Lower bounds from smaller clusters, for p μ⁺ e⁻ e⁻

Four point charges move in continuous three-dimensional space, with H = Σ pᵢ²/2mᵢ + Σᵢ<ⱼ qᵢqⱼ/rᵢⱼ and ħ = 1. Particles 1 to 4 are p, μ⁺, e⁻, e⁻, with charges +1, +1, −1, −1 and masses 1836.15, 206.77, 1, 1 in electron masses, so that energies are in hartree. Only Coulomb forces act, and nothing decays. E is the bottom of the spectrum, at zero total momentum, with identical particles symmetric in space. Labels such as 13 name groups of particles. Bound E by splitting H.

Bounds are rounded outwards (lower ones down, upper ones up). Gaps, and percentages of them, come from the printed numbers.

If H is split into pieces, E is at least the sum of their ground energies. An attraction −g/r with kinetic energy νk²/2, where the momentum k is conjugate to the separation, has the ground energy −g²/(2ν). An isolated pair has ν = 1/mᵢ + 1/mⱼ:
attracting pairs | g | ν | energy alone
13, 14 | 1 | 1/1836.15 + 1 | −0.4997
23, 24 | 1 | 1/206.77 + 1 | −0.4976

Drop the repulsions (12, 34) and divide each particle's kinetic energy equally among its attractions. Rounded down, the pairs get ν₁₃ = ν₁₄ = 0.5002; ν₂₃ = ν₂₄ = 0.5024, so E ≥ −½[2 × 1/0.5002 + 2 × 1/0.5024] ≥ −3.9897. Tuning the shares was found to gain under 1%.

At zero total momentum p₁ can be eliminated, and any combination Σcₙpₙ with cⱼ − cᵢ = 1 (and c₁ = 0) is conjugate to the separation of i and j. A semidefinite program picks
k₁₃ = 0.0485p₂ + p₃ + 0.0238p₄, ν₁₃ = 0.525
k₁₄ = 0.0485p₂ + 0.0238p₃ + p₄, ν₁₄ = 0.525
k₂₃ = −0.0525p₂ + 0.9475p₃ − 0.0245p₄, ν₂₃ = 0.527
k₂₄ = −0.0525p₂ − 0.0245p₃ + 0.9475p₄, ν₂₄ = 0.527
To four decimals, Σνk² is 0.0054p₂² + 0.9987p₃² + 0.9987p₄² + 0.0011p₂·p₃ + 0.0011p₂·p₄ + 0.001p₃·p₄, and twice the kinetic energy is 0.0054p₂² + 1.0005p₃² + 1.0005p₄² + 0.0011p₂·p₃ + 0.0011p₂·p₄ + 0.0011p₃·p₄. Unrounded, the latter minus the former is positive semidefinite. So E ≥ −½[2 × 1/0.525 + 2 × 1/0.527] ≥ −3.8023.

A triple can also keep part of a repulsion. Each takes a positive part of the kinetic form, which fixes its three ν (rounded here, with their shares of the isolated values; the rest of each is spent in triples that lack that pair). Its energy is at least inf (hφ)/φ for its Hamiltonian h and any φ > 0 (Barta). Here log φ is a polynomial of 255 terms in compactified distances, and Bernstein expansions verify the infimum. With optimized shares:
134: potential −0.46/r₁₃ − 0.46/r₁₄ + 0.5/r₃₄, with ν₁₃ = 0.2707 (27%), ν₁₄ = 0.2707 (27%), ν₃₄ = 0.4671 (23%). Its pair 13 alone would have −0.3908, and the triple is above −0.39526.
234: potential −0.46/r₂₃ − 0.46/r₂₄ + 0.5/r₃₄, with ν₂₃ = 0.2715 (27%), ν₂₄ = 0.2715 (27%), ν₃₄ = 0.4625 (23%). Its pair 23 alone would have −0.3897, and the triple is above −0.39409.
123 (and likewise 124): potential −0.54/r₁₃ − 0.54/r₂₃ + 0.5/r₁₂, with ν₁₃ = 0.4973 (50%), ν₂₃ = 0.4987 (50%), ν₁₂ < 0.0001. Its pair 13 alone would have −0.2932, and the triple is above −0.37628.
So E ≥ −0.39526 − 0.39409 − 2 × 0.37628 ≥ −1.5420.

Alternatively, keep all six forces. At each distance R of its nuclei, a hydrogen molecule's electrons lie above the clamped curve W(R), which includes 1/R and is bounded below separately. Let −ε(s) be the resulting lower bound on the nuclear motion sk²/2 + W, so that ε(0) = 1.1746. Let 3 and 4 play the molecule's electrons, with an inverse mass of at least a = 1, and keep only the relative motion of 1 and 2, whose inverse masses, rounded down, add up to ν = 0.0053806. Scaling gives s = ν/a ≥ 0.0053, and E ≥ −ε/a = −1.1531/1 ≥ −1.1531.

From above, 200 correlated Gaussians give E ≤ −1.1500, in ball arithmetic. Relative to that energy:
pieces | E ≥ | gap | seconds
pairs, equal shares | −3.9897 | 247% | –
pairs, mixed momenta | −3.8023 | 231% | 0.02
triples | −1.5420 | 34% | 53
one hydrogen molecule | −1.1531 | 0.27% | –
Thus −1.1531 ≤ E ≤ −1.1500, from the row for one hydrogen molecule. Triples close 85% of the gap that pairs leave.

The rest is uncertified. The triples' own trial energies add up to −1.5217, so up to about 5.2% of their gap comes from bounding them, and the rest from the splitting. In the Gaussian state the repulsion is 0.682 (12) and 0.569 (34), or 47% of the pairs' gap of 2.6523. Each triple's mean in that state exceeds its bound. The last column is the loss, relative to |E|, of the best splitting without that triple and its copies.
triple | mean | excess, over all copies | loss without it
134 | −0.24000 | 0.15526 | 19%
234 | −0.23791 | 0.15618 | 19%
123 (×2) | −0.33606 | 0.08044 | 106%

The relaxations' optimal ⟨1/r⟩, beside the Gaussian state's:
pairs | coupling | pairs' optimum | triples' optimum | Gaussians
12 | +1 | dropped | 0.57 | 0.682
13, 14 | −1 | 1.90 | 0.95 | 0.889
23, 24 | −1 | 1.90 | 0.95 | 0.886
34 | +1 | dropped | 0.18 | 0.569